Two-electron density-matrix bounds for the isocyanomethyl cation (H₂CNC⁺), (10e, 10o)

The model geometry is planar C2v, with these bond lengths in Å: C1–N 1.28; C2–N 1.22; C1–H1, C1–H2 1.10. Angles: C1–N–C2 180°, H1–C1–N 119°. H is the Coulomb Hamiltonian of 10 electrons in the 10 natural orbitals of a ¹A₁ CASSCF/cc-pVDZ solution, with 5 inner orbitals (5 a₁) kept full. This finite model is defined by its integrals in double precision, and its lower bounds say nothing about the continuum.

Orbitals (C2v labels; main atomic weights):
1 (a₁): σ(C–H); H 1s 38%, C1 2s 38%
2 (b₂): σ(C–H); C1 2p 60%, H 1s 34%
3 (b₁): π(C–N); N 2p 64%, C1 2p 22%
4 (b₂): in-plane π(C2–N); N 2p 63%, C2 2p 31%
5 (a₁): on C2; C2 2s 70%, C2 2p 29%
6 (b₁): π on C2; C2 2p 82%, C1 2p 13%
7 (b₂): in-plane π*(C2–N); C2 2p 67%, N 2p 30%
8 (b₁): π*(C1–N); C1 2p 61%, N 2p 30%
9 (a₁): σ*(C–H); H 1s 57%, C1 2s 28%
10 (b₂): σ*(C–H); H 1s 59%, C1 2p 36%

The determinant Φ with occupations |2222200000⟩ lies at −130.9583 hartree. E is H's lowest singlet eigenvalue, in millihartree (mEh) from there, and −E will be called the correlation energy. How closely does each positivity condition bound E, and what does it forbid?

Energy bounds are rounded outwards (lower ones down, upper ones up). The gaps and percentages that follow come from the printed numbers, and are rounded down where marked ≥.

⟨H⟩ is linear in the one- and two-electron density matrices (the moments), so its minimum under conditions that every state obeys is a lower bound, here certified in interval arithmetic. The minimizing moments are called the optimum. With annihilators a, occupations n = a†a and their total N, ⟨B†B⟩ ≥ 0 for any linear combination B of monomials aa (D), a†a† (Q) or a†a (G). For aaa (T1) or a†aa (T2), the three-electron terms cancel in ⟨B†B + BB†⟩ ≥ 0. The moments are spin-invariant, and obey the sum rules ⟨X(N − 10)⟩ = ⟨XS_z⟩ = 0 for X = 1 or a†a. So the 10 electrons form 15 singlet and 30 triplet pairs, as do the 10 holes. The 755 distinct moments fill blocks of these sizes.
operators | A₁ | A₂ | B₁ | B₂
D, Q, spin 0 | 22 | 12 | 9 | 12
D, Q, spin 1 | 12 | 12 | 9 | 12
G, spin 0 | 34 | 24 | 18 | 24
G, spin 1 | 34 | 24 | 18 | 24
T1, spin 1/2 | 83 | 72 | 83 | 92
T1, spin 3/2 | 28 | 36 | 28 | 28
T2, spin 1/2 | 252 | 216 | 252 | 280
T2, spin 3/2 | 111 | 108 | 111 | 120

H couples Φ by V = 99 mEh to a function with occupations |2222020000⟩ that lies Δ = 594 above it, so those two alone reach about Δ/2 − √(V² + Δ²/4) = −16. Full CI (4,984 ¹A₁ functions) gives a state Ψ with the leading weights |2222200000⟩ 0.900, |2222020000⟩ 0.022, |2220202000⟩ 0.018, |2202200200⟩ 0.012, |2211211000⟩ 0.0090, |1122200011⟩ 0.0061 and occupations 1.982, 1.978, 1.945, 1.944, 1.942, 0.068, 0.064, 0.038, 0.019, 0.019. Ψ proves E ≤ −125.412 and is numerically exact, so a lower bound's gap to that is its own slack. Among cheaper upper bounds, CISD (102 functions) gives −114.6, CISDT (530 functions) gives −117.9 and CISDTQ (1,712 functions) gives −125.02.

In the ladder, Pauli caps each spin orbital at one electron. An eigenvalue is the least value of a condition's mean square over B with coefficients of norm 1, and the last column has those below −10⁻⁵ of the next two conditions, at each optimum.
conditions | E ≥ | gap | gap over −E | seconds | eigenvalues
D | −6940 | 6814.588 | 5434% | 0.3 | Q −4.0, G −20
D+Pauli | −5628 | 5502.588 | 4388% | 0.3 | Q −1.0, G −7.1
DQ | −3059 | 2933.588 | 2339% | 0.4 | G −4.0, T1 −0.50
DG | −172.3 | 46.888 | 37% | 0.5 | Q −0.047, T1 −0.056
DQG | −159.9 | 34.488 | 27% | 0.5 | T1 −0.032, T2 −0.045
DQG+T1 | −136.48 | 11.068 | 8.8% | 0.9 | T2 −0.0096
DQG+T2 | −126.356 | 0.944 | 0.75% | 7.7 | T1 −0.00039
DQG+T1+T2 | −126.339 | 0.927 | 0.74% | 8.7 | –

D alone lets orbital 5 [on C2] hold 4.98 electrons, and Pauli closes 19% of the D gap.

The D+Pauli optimum violates Q, for example on orbital 5 [on C2]. For B = a†₅↑a†₅↓, B†B = (1−n₅↑)(1−n₅↓) = 1 − n₅↑ − n₅↓ + n₅↑n₅↓ has the mean 0.029 in Ψ, but −1.000 in that optimum. In all, Q closes 47% of the D+Pauli gap. Imposing this inequality alone gives E ≥ −5448, or 7.0% of the gain from Q.

The DQ optimum violates G, for example on orbitals 4 [in-plane π(C2–N)] and 9 [σ*(C–H)]. For B = a†₄↑a₉↓, B†B = (1−n₄↑)n₉↓ = n₉↓ − n₄↑n₉↓ has the mean 0.001 in Ψ, but −1.362 in that optimum. In all, G closes 99% of the DQ gap. Imposing this inequality alone gains next to nothing. All of G on these 2 orbitals gives E ≥ −3056, or 0.1% of the gain from G.

The DG optimum violates Q, for example on orbitals 5 [on C2] and 6 [π on C2]. Take B₁ = a†₆↑a†₆↓ and B₂ = a†₅↑a†₅↓.
rounded mean of | Ψ | DG
B₁†B₁ = (1−n₆↑)(1−n₆↓) = 1 − n₆↑ − n₆↓ + n₆↑n₆↓ | 0.959 | 0.941
B₂†B₂ = (1−n₅↑)(1−n₅↓) = 1 − n₅↑ − n₅↓ + n₅↑n₅↓ | 0.029 | 0.031
B₁†B₂ = a₆↓a₆↑a†₅↑a†₅↓ = a†₅↑a†₅↓a₆↓a₆↑ | −0.151 | −0.191
In the last column the cross term's size exceeds the Cauchy–Schwarz limit √(0.941×0.031) = 0.171. For B = B₁ + 4B₂, ⟨B†B⟩ = 0.941 + 16×0.031 − 8×0.191 = −0.091, against 0.215 in Ψ. In all, Q closes 26% of the DG gap. Imposing this 2×2 block alone gives E ≥ −172.0, or 2.4% of the gain from Q. All of Q on these 2 orbitals gives E ≥ −172.0, or 2.4% of that gain.

The DQG optimum violates T1, for example on orbitals 3 [π(C–N)], 4 [in-plane π(C2–N)], 5 [on C2], 6 [π on C2] and 7 [in-plane π*(C2–N)]. Take B₁ = a₅↑a₄↓a₃↑ and B₂ = a₇↓a₆↑a₅↑ (braces are anticommutators).
rounded mean of | Ψ | DQG
{B₁†, B₁} = n₃↑n₄↓n₅↑ + (1−n₃↑)(1−n₄↓)(1−n₅↑) = 1 − n₃↑ − n₄↓ − n₅↑ + n₃↑n₄↓ + n₃↑n₅↑ + n₄↓n₅↑ | 0.923 | 0.941
{B₂†, B₂} = n₅↑n₆↑n₇↓ + (1−n₅↑)(1−n₆↑)(1−n₇↓) | 0.004 | −0.002
{B₁†, B₂} = [n₅↑ + (1−n₅↑)]a†₃↑a†₄↓a₇↓a₆↑ = a†₃↑a†₄↓a₇↓a₆↑ | 0.048 | 0.084
The last column's −0.002 for B₂ is already impossible, and the cross term makes it worse. For B = B₁ − 7B₂, ⟨B†B + BB†⟩ = 0.941 − 49×0.002 − 14×0.084 = −0.333, against 0.447 in Ψ. In all, T1 closes 68% of the DQG gap. Imposing this 2×2 block alone gives E ≥ −159.1, or 3.4% of the gain from T1. All of T1 on these 5 orbitals gives E ≥ −153.5, or 27% of that gain.

The DQG optimum violates T2, for example on orbitals 3 [π(C–N)], 4 [in-plane π(C2–N)], 6 [π on C2], 7 [in-plane π*(C2–N)] and 8 [π*(C1–N)]. Take B₁ = a†₄↓a₈↑a₆↑ and B₂ = a†₇↓a₈↑a₃↑.
rounded mean of | Ψ | DQG
{B₁†, B₁} = (1−n₄↓)n₆↑n₈↑ + n₄↓(1−n₆↑)(1−n₈↑) = n₄↓ − n₄↓n₆↑ − n₄↓n₈↑ + n₆↑n₈↑ | 0.925 | 0.935
{B₂†, B₂} = n₃↑(1−n₇↓)n₈↑ + (1−n₃↑)n₇↓(1−n₈↑) | 0.005 | −0.001
{B₁†, B₂} = −[n₈↑ + (1−n₈↑)]a†₆↑a†₇↓a₄↓a₃↑ = −a†₆↑a†₇↓a₄↓a₃↑ | −0.048 | −0.084
The last column's −0.001 for B₂ is already impossible, and the cross term makes it worse. For B = B₁ + 7B₂, ⟨B†B + BB†⟩ = 0.935 − 49×0.001 − 14×0.084 = −0.290, against 0.498 in Ψ. In all, T2 closes 97% of the DQG gap. Imposing this 2×2 block alone gives E ≥ −159.3, or 1.8% of the gain from T2. All of T2 on these 5 orbitals gives E ≥ −151.4, or 25% of that gain.

The DQG+T1 optimum violates T2, for example on orbitals 5 [on C2] and 8 [π*(C1–N)]. For B = a†₅↓a₈↑a₅↑, {B†, B} = n₅↑(1−n₅↓)n₈↑ + (1−n₅↑)n₅↓(1−n₈↑) = n₅↓ − n₅↑n₅↓ + n₅↑n₈↑ − n₅↓n₈↑ has the rounded mean 0.0000 in Ψ, but −0.0004 in that optimum. In all, T2 closes 92% of the DQG+T1 gap. Imposing this inequality alone gains next to nothing. All of T2 on these 2 orbitals gains next to nothing.

The optima's moments, here and above, are uncertified. In this selection, n with no arrow counts both spins, and S is an orbital's spin.
rounded mean of | Ψ | DQG+T1+T2 | DQG+T1 | DQG | DQ
n₁ | 1.982 | 1.981 | 1.979 | 1.975 | 1.000
n₂ | 1.978 | 1.978 | 1.971 | 1.975 | 1.000
n₃ | 1.945 | 1.944 | 1.942 | 1.928 | 1.000
n₄ | 1.944 | 1.943 | 1.930 | 1.919 | 1.000
n₅ | 1.942 | 1.941 | 1.931 | 1.909 | 1.000
n₆ | 0.068 | 0.070 | 0.083 | 0.095 | 1.000
n₇ | 0.064 | 0.066 | 0.071 | 0.081 | 1.000
n₈ | 0.038 | 0.039 | 0.051 | 0.070 | 1.000
n₉ | 0.019 | 0.019 | 0.020 | 0.025 | 1.000
n₁₀ | 0.019 | 0.019 | 0.022 | 0.024 | 1.000
a†₆↑a†₆↓a₅↓a₅↑ | −0.151 | −0.152 | −0.158 | −0.168 | 0.000
a†₇↑a†₇↓a₄↓a₄↑ | −0.135 | −0.136 | −0.141 | −0.145 | 0.009
a†₈↑a†₈↓a₃↓a₃↑ | −0.114 | −0.115 | −0.121 | −0.143 | 0.001
S₄·S₇ | −0.009 | −0.009 | −0.011 | −0.013 | −0.014
S₃·S₆ | −0.008 | −0.009 | −0.008 | −0.005 | 0.447

So −126.339 ≤ E ≤ −125.412. CISD provably holds at least 114.6/159.9 ≥ 71.6% of the correlation energy by DQG, and 114.6/126.339 ≥ 90.7% by DQG+T1+T2.